Symmetry sectors of spinless fermions on the complete bipartite graph of 2 + 4 sites

The bonds ⟨ij⟩ are 1–3, 1–4, 1–5, 1–6, 2–3, 2–4, 2–5, 2–6. N fermions have H = Σ [V nᵢnⱼ − t(cᵢ†cⱼ + cⱼ†cᵢ)]. Enclose the lowest eigenvalue E₀, and find its symmetry, for
  (a) N = 2; t = 3; V = −4
  (b) N = 2; t = 1; V = 2
  (c) N = 2; t = 2; V = −1

The distance from E₀ to the levels of any other sector is rounded down.

(a) Label each site by its occupation, and order the creation operators by site. A symmetry relabels them, and reordering gives a sign. Split the 15 states by their signs under the site swap (1 2)(3 4)(5 6), the site swap (1 2)(3 5)(4 6) and the site swap (1 2)(3 6)(4 5). In a sector, the amplitudes of a few configurations fix the rest, and each row below gives Hψ at one of them.

Sector (+ + +), on 101000: one level, −4.

Sector (+ + −), on 101000: one level, −4.

Sector (+ − +), on 101000: one level, −4.

Sector (+ − −), on 101000, 001010, 001001: [[−4, 3, 3], [12, 0, 0], [12, 0, 0]]. Its characteristic polynomial is x³ + 4x² − 72x = x(x² + 4x − 72). The lowest root is −2 − 2√19 ≈ −10.7178.

Sector (− + +), on 101000: one level, −4.

Sector (− + −), on 101000, 001100, 001001: [[−4, 3, 3], [12, 0, 0], [12, 0, 0]]. Its polynomial is that of (+ − −).

Sector (− − +), on 101000, 001100, 001010: [[−4, 3, 3], [12, 0, 0], [12, 0, 0]]. Its polynomial is that of (+ − −).

Sector (− − −), on 110000, 101000: [[0, −24], [−3, −4]]. Its polynomial is x² + 4x − 72. The lowest root is −2 − 2√19 ≈ −10.7178.

So E₀ = −2 − 2√19 ≈ −10.7178, in sectors (+ − −), (− + −), (− − +) and (− − −). Every level of the other sectors is at least 6.71 higher. A bound from the fully symmetric sector alone would have been false.

(b) Split the 15 states by their signs under the site swap (1 2)(3 4)(5 6), the site swap (1 2)(3 5)(4 6) and the site swap (1 2)(3 6)(4 5).

Sector (+ + +), on 101000: one level, 2.

Sector (+ + −), on 101000: one level, 2.

Sector (+ − +), on 101000: one level, 2.

Sector (+ − −), on 101000, 001010, 001001: [[2, 1, 1], [4, 0, 0], [4, 0, 0]]. Its polynomial is x³ − 2x² − 8x = x(x − 4)(x + 2). The lowest root is −2.

Sector (− + +), on 101000: one level, 2.

Sector (− + −), on 101000, 001100, 001001: [[2, 1, 1], [4, 0, 0], [4, 0, 0]]. Its polynomial is that of (+ − −).

Sector (− − +), on 101000, 001100, 001010: [[2, 1, 1], [4, 0, 0], [4, 0, 0]]. Its polynomial is that of (+ − −).

Sector (− − −), on 110000, 101000: [[0, −8], [−1, 2]]. Its polynomial is x² − 2x − 8 = (x − 4)(x + 2). The lowest root is −2.

So E₀ = −2, in sectors (+ − −), (− + −), (− − +) and (− − −). Every level of the other sectors is at least 4.00 higher. A bound from the fully symmetric sector alone would have been false.

(c) Split the 15 states by their signs under the site swap (1 2)(3 4)(5 6), the site swap (1 2)(3 5)(4 6) and the site swap (1 2)(3 6)(4 5).

Sector (+ + +), on 101000: one level, −1.

Sector (+ + −), on 101000: one level, −1.

Sector (+ − +), on 101000: one level, −1.

Sector (+ − −), on 101000, 001010, 001001: [[−1, 2, 2], [8, 0, 0], [8, 0, 0]]. Its polynomial is x³ + x² − 32x = x(x² + x − 32). The lowest root is −1/2 − √129/2 ≈ −6.1789.

Sector (− + +), on 101000: one level, −1.

Sector (− + −), on 101000, 001100, 001001: [[−1, 2, 2], [8, 0, 0], [8, 0, 0]]. Its polynomial is that of (+ − −).

Sector (− − +), on 101000, 001100, 001010: [[−1, 2, 2], [8, 0, 0], [8, 0, 0]]. Its polynomial is that of (+ − −).

Sector (− − −), on 110000, 101000: [[0, −16], [−2, −1]]. Its polynomial is x² + x − 32. The lowest root is −1/2 − √129/2 ≈ −6.1789.

So E₀ = −1/2 − √129/2 ≈ −6.1789, in sectors (+ − −), (− + −), (− − +) and (− − −). Every level of the other sectors is at least 5.17 higher. A bound from the fully symmetric sector alone would have been false.